Checking a proposed bound for the Majorana–Hubbard model on a graph of six sites and six bonds

The γᵢ are Hermitian, with γᵢγⱼ + γⱼγᵢ = 2δᵢⱼ, and act on 8 states, of both fermion parities. A string is a Hermitian product such as iγ₁γ₂, and squares to 1. A bound on the lowest eigenvalue E₀ is claimed by adding the numbered lines. Is the proof sound, and is the claim true?
  (a) H = −iγ₁γ₂ + 3iγ₁γ₃ + 3iγ₂γ₄ − iγ₃γ₅ + 3iγ₄γ₅ − iγ₄γ₆ + γ₁γ₂γ₃γ₄ + γ₁γ₂γ₄γ₆
    (1) 3iγ₁γ₃ + 3iγ₂γ₄ + γ₁γ₂γ₃γ₄ ≥ −5, as the strings commute, and their product keeps the three terms from all being negative
    (2) −iγ₁γ₂ ≥ −1
    (3) −iγ₃γ₅ + 3iγ₄γ₅ − iγ₄γ₆ ≥ −√11, as these anticommute
    (4) γ₁γ₂γ₄γ₆ ≥ −1
    Claim: E₀ ≥ −7 − √11
  (b) H = iγ₁γ₂ + iγ₁γ₃ + 3iγ₂γ₄ + iγ₃γ₅ + 3iγ₄γ₅ + iγ₄γ₆ + γ₁γ₃γ₄γ₅
    (1) iγ₁γ₂ ≥ −1
    (2) iγ₁γ₃ + iγ₃γ₅ ≥ −√2, as these anticommute
    (3) 3iγ₂γ₄ + 3iγ₄γ₅ + γ₁γ₃γ₄γ₅ + iγ₄γ₆ ≥ −2√5, as these anticommute
    Claim: E₀ ≥ −1 − √2 − 2√5

Proved bounds are rounded outwards (lower ones down, upper ones up). Percentages come from the rounded numbers as printed.

(a) Line by line:
(1) (iγ₁γ₃)(iγ₂γ₄) = γ₁γ₂γ₃γ₄, so when the first two terms are negative the third is positive. The cheapest term to give up leaves −5.
(2) (−iγ₁γ₂)² = 1, so the minimum is −1.
(3) iγ₃γ₅ and iγ₄γ₆ commute, and leave the cross term 2(−iγ₃γ₅)(−iγ₄γ₆) = 2γ₃γ₄γ₅γ₆. The square is 11 + 2γ₃γ₄γ₅γ₆, so the minimum is −√13, not −√11.
(4) (γ₁γ₂γ₄γ₆)² = 1, so the minimum is −1.
The left sides add up to H. With line (3) corrected, the argument proves only E₀ ≥ −5 − 1 − √13 − 1 = −7 − √13 ≥ −10.6056, against the claimed −7 − √11 ≈ −10.3166.

For an upper bound, start from the uniform mixture with iγ₁γ₃ = iγ₂γ₄ = −1. With c = cos θ and s = sin θ, U = exp(iθG/2) has U†PU = cP + i·sPG if P anticommutes with G. Apply U in turn for
  G = iγ₂γ₅, c₁ = 3/5, s₁ = −4/5
  G = iγ₂γ₆, c₂ = 12/13, s₂ = 5/13
  G = iγ₂γ₃, c₃ = 24/25, s₃ = 7/25
  G = γ₂γ₃γ₄γ₆, c₄ = 40/41, s₄ = −9/41
Only products of the fixed strings have nonzero means in the starting state, so ⟨iγ₁γ₂⟩ = s₃c₄ − c₁s₂c₃s₄ = 4288/13325, ⟨iγ₁γ₃⟩ = −c₃c₄ − c₁s₂s₃s₄ = −12291/13325, ⟨iγ₂γ₄⟩ = −c₁c₂c₃ = −864/1625, ⟨iγ₃γ₅⟩ = 0, ⟨iγ₄γ₅⟩ = s₁c₄ = −32/41, ⟨iγ₄γ₆⟩ = c₁s₂ = 3/13, ⟨γ₁γ₂γ₃γ₄⟩ = c₁c₂c₄ = 288/533, ⟨γ₁γ₂γ₄γ₆⟩ = −c₁s₂s₃c₄ + c₃s₄ = −3648/13325. This gives ⟨H⟩ = −4288/13325 + 3·(−12291/13325) + 3·(−864/1625) + 3·(−32/41) − 3/13 + 288/533 − 3648/13325 ≤ −6.9897. That does not contradict the claim.

On any set of mutually anticommuting strings P, Σ⟨P⟩² ≤ 1, because the operator Σ⟨P⟩P has the mean Σ⟨P⟩² and squares to that same number. These inequalities can be added with weights. The weighted sets
  1 × {iγ₁γ₂, iγ₁γ₃}
  1 × {iγ₁γ₃, iγ₃γ₅}
  2 × {iγ₂γ₄, iγ₄γ₅, iγ₄γ₆}
  1 × {iγ₄γ₅, γ₁γ₂γ₃γ₄, γ₁γ₂γ₄γ₆}
add up to ⟨iγ₁γ₂⟩² + 2⟨iγ₁γ₃⟩² + 2⟨iγ₂γ₄⟩² + ⟨iγ₃γ₅⟩² + 3⟨iγ₄γ₅⟩² + 2⟨iγ₄γ₆⟩² + ⟨γ₁γ₂γ₃γ₄⟩² + ⟨γ₁γ₂γ₄γ₆⟩² ≤ 5. By Cauchy–Schwarz, with each squared coupling divided by its coefficient in that sum,
  ⟨H⟩² ≤ 5·(1 + 9/2 + 9/2 + 1 + 9/3 + 1/2 + 1 + 1) = 165/2,
so E₀ ≥ −√330/2 ≥ −9.0830. The claim is true, though its proof was not sound.

Hence −9.0830 ≤ E₀ ≤ −6.9897, a gap of 30% of the trial energy's depth below the spectrum's mean (at 0). Numerically (uncertified) E₀ ≈ −7.5817, so the lower bound has 72% of the slack.

(b) Line by line:
(1) (iγ₁γ₂)² = 1, so the minimum is −1.
(2) (iγ₁γ₃ + iγ₃γ₅)² = 2, so the minimum is −√2.
(3) iγ₄γ₅ and γ₁γ₃γ₄γ₅ commute, and leave the cross term 2(3iγ₄γ₅)(γ₁γ₃γ₄γ₅) = −6iγ₁γ₃. The square is 20 − 6iγ₁γ₃, so the minimum is −√26, not −2√5.
The left sides add up to H. With line (3) corrected, the argument proves only E₀ ≥ −1 − √2 − √26 ≥ −7.5133, against the claimed −1 − √2 − 2√5 ≈ −6.8863.

For an upper bound, start from the uniform mixture with iγ₁γ₃ = iγ₄γ₅ = −1. Apply U in turn for
  G = iγ₂γ₅, c₁ = 4/5, s₁ = 3/5
  G = γ₂γ₃γ₄γ₅, c₂ = 12/13, s₂ = −5/13
  G = iγ₅γ₆, c₃ = 24/25, s₃ = 7/25
Then ⟨iγ₁γ₂⟩ = c₁s₂ = −4/13, ⟨iγ₁γ₃⟩ = −c₂ = −12/13, ⟨iγ₂γ₄⟩ = −s₁ = −3/5, ⟨iγ₃γ₅⟩ = 0, ⟨iγ₄γ₅⟩ = −c₁c₃ = −96/125, ⟨iγ₄γ₆⟩ = −c₁s₃ = −28/125, ⟨γ₁γ₃γ₄γ₅⟩ = −c₁c₂c₃ = −1152/1625. This gives ⟨H⟩ = −4/13 − 12/13 + 3·(−3/5) + 3·(−96/125) − 28/125 − 1152/1625 = −2037/325 ≤ −6.2676. That does not contradict the claim.

The weighted sets
  3 × {iγ₁γ₃, iγ₃γ₅}
  1 × {iγ₃γ₅, iγ₄γ₅}
  4 × {iγ₁γ₂, iγ₂γ₄, γ₁γ₃γ₄γ₅}
  8 × {iγ₂γ₄, iγ₄γ₅, iγ₄γ₆}
add up to 4⟨iγ₁γ₂⟩² + 3⟨iγ₁γ₃⟩² + 12⟨iγ₂γ₄⟩² + 4⟨iγ₃γ₅⟩² + 9⟨iγ₄γ₅⟩² + 8⟨iγ₄γ₆⟩² + 4⟨γ₁γ₃γ₄γ₅⟩² ≤ 16. By Cauchy–Schwarz,
  ⟨H⟩² ≤ 16·(1/4 + 1/3 + 9/12 + 1/4 + 9/9 + 1/8 + 1/4) = 142/3,
so E₀ ≥ −6.8800. The claim is true, though its proof was not sound.

Hence −6.8800 ≤ E₀ ≤ −6.2676, a gap of 9.8% of the trial energy's depth below the spectrum's mean (at 0). Numerically E₀ ≈ −6.5852, so the upper bound has 52% of the slack.